The Hartree–Fock weight in acrylic acid, from energy moments

Acrylic acid, C₃H₄O₂, has the SMILES C=CC(=O)O, whose order numbers its heavy atoms. It is held planar, with these (y, z) in Å: C1 (0.29, −1.56), C2 (−0.46, −0.46), C3 (0.17, 0.88), O4 (1.36, 1.12), O5 (−0.77, 1.86), H on C1 (−0.14, −2.56), H on C1 (1.38, −1.49), H on O5 (−0.28, 2.71). The other hydrogens lie on the outer bisectors, with C–H = 1.09 Å. Ĥ is the Coulomb Hamiltonian of 6 π electrons (32 more are frozen) in 5 orbitals: π₁² π₂² π₃² of Hartree–Fock (RHF) in cc-pVDZ, and the 2 virtual π combinations closest to the STO-3G space. Its rounded integrals define a finite-basis problem, not the continuum one. Energies are in mEh, with totals counted from E(RHF) = −265.678 Eh. The Fock levels are π₁ −625 (48% on O5), π₂ −483 (44% each on O4 and O5), π₃ −398 (47% on C2), π₄ 185 (37% on C1) and π₅ 362. Percentages are uncertified weights of orbitals on atoms and, below, of vectors in excitations i → a of the RHF determinant (only the largest are listed).

ψ is the lowest of 50 ¹A′ states (in Cs), with energy E₀. Bound w = |⟨Φ|ψ⟩|², for the RHF determinant Φ, from its Lanczos coefficients a_k (diagonal) and b_k, which encode its energy moments, and a sharp floor under the second level. Bounds are rounded outwards. Widths are taken from the printed bounds; other table entries, intermediate steps and diagnostics use unrounded values.

As exceptions, (V/D)², the share of the variance and the share of the slack come from the printed numbers.

The second ¹A′ level (44% π₃ → π₄), rounded down, is β = 340. A verified Cholesky factorization of Ĥ − β plus a rank-one term proves that only ψ lies below it (this step needs the whole matrix, and is not timed below). So w is Φ's whole weight below 340. These are the heaviest excitations in ψ, each with the norm V and mean energy D of its part of ĤΦ, and the first-order weight (V/D)² (all uncertified):
excitation | coupling V | energy D | (V/D)² | weight in ψ
π₃² → π₄² | 79 | 697 | 0.013 | 0.014
π₃² → π₄ π₅ | 67 | 996 | 0.0045 | 0.0099
π₂ π₃ → π₄ π₅ | 61 | 1020 | 0.0036 | 0.0051
π₃² → π₅² | 73 | 1035 | 0.0050 | 0.0051
π₂² → π₄² | 58 | 1046 | 0.0031 | 0.0039

Their V² make up 58% of the variance, b₁² = 200.36². With a₁ = 0, Cantelli's inequality gives w ≥ 340²/(340² + 200.36²) ≈ 0.742. Next, a₂ = 937.56, so the Ritz values are 468.78 ∓ √(468.78² + 200.36²) = −41.02 and 978.58. As E₀ is below the first, averaging (Ĥ − 978.58)² in Φ gives w ≤ (200.36² + 978.58²)/1019.60² ≈ 0.960 (Gauss). For the other side, the pivots of the Lanczos matrix minus β start from d₁ = −340, with d₂ = 937.56 − 340 + 200.36²/340 = 715.6. Closing the chain with a* = β + b₂²/d₂ = 340 + 367.03²/715.6 = 528.2 makes β an eigenvalue, with the levels −52.9, 340 and 1178.7 (Gauss–Radau) and the lowest eigenvector (1, −0.2641, 0.1668). No spectrum with these moments has less weight below β (Chebyshev–Markov–Stieltjes), so w ≥ 1/(1 + 0.2641² + 0.1668²) ≈ 0.911.

Repeating this for 7 steps (0.2 ms to find a_k and b_k), the lowest levels also enclose E₀ (Lehmann, Ritz). The last column uses the uncertified w = 0.94200:
k | a_k | b_k | d_k | a* | E₀ ≥ | E₀ ≤ | w ≥ | w ≤ | width/(1 − w)
1 | 0 | 200 | −340 | 222 | −118.1 | 0 | 0.742 | 1 | 4.4
2 | 938 | 367 | 716 | 528 | −53.0 | −41.0 | 0.911 | 0.960 | 0.84
3 | 1335 | 533 | 806 | 692 | −47.3 | −45.3 | 0.937 | 0.949 | 0.21
4 | 1314 | 594 | 622 | 908 | −46.62 | −46.20 | 0.9410 | 0.9442 | 0.055
5 | 1548 | 664 | 640 | 1029 | −46.508 | −46.410 | 0.94187 | 0.94277 | 0.016
6 | 1370 | 569 | 341 | 1291 | −46.497 | −46.476 | 0.94197 | 0.94220 | 0.0040
7 | 1699 | 732 | 408 | 1654 | −46.4948 | −46.4908 | 0.941993 | 0.942043 | 0.00086

At k = 3, 42% of the slack is in the lower bound, whose spectrum puts 0.025 at 340. The true second level has 0.0085, and the heaviest excited levels have 0.0085 at 340 (44% π₃ → π₄), 0.014 at 662 (34% π₃² → π₄²) and 0.0063 at 1023 (30% π₁ π₃ → π₄ π₅), uncertified. Lowering β to 147 or 31 would leave w ≥ 0.915 or 0.802. Knowing E₀ = −46.49 would give Eckart's w ≥ 340/386.49 ≈ 0.879, and Gordon's w ≤ 1/(1 + (46.49/200.36)²) ≈ 0.949, and then [0.9364, 0.9437] at k = 2, [0.9413, 0.9425] at k = 3 and [0.94189, 0.94212] at k = 4.

Varying C1–C2 (moving its two sides rigidly), with new orbitals each time:
C1–C2 | b₁ | a₂ | b₂ | β | w ≥ (Cantelli) | w at k = 2 | w later | heaviest excitation
1.20 Å | 200 | 1003 | 339 | 371 | 0.775 | [0.930, 0.965] | [0.9520, 0.9543] at k = 4 | 0.72% π₃² → π₄²
1.33 Å | 200 | 938 | 367 | 340 | 0.742 | [0.911, 0.960] | [0.9410, 0.9442] at k = 4 | 1.4% π₃² → π₄²
1.50 Å | 201 | 872 | 404 | 289 | 0.673 | [0.875, 0.954] | [0.9229, 0.9248] at k = 5 | 3.2% π₃² → π₄²
1.60 Å | 202 | 842 | 424 | 260 | 0.624 | [0.849, 0.951] | [0.9088, 0.9116] at k = 5 | 4.5% π₃² → π₄²

So w falls at each step from 1.20 Å to 1.60 Å.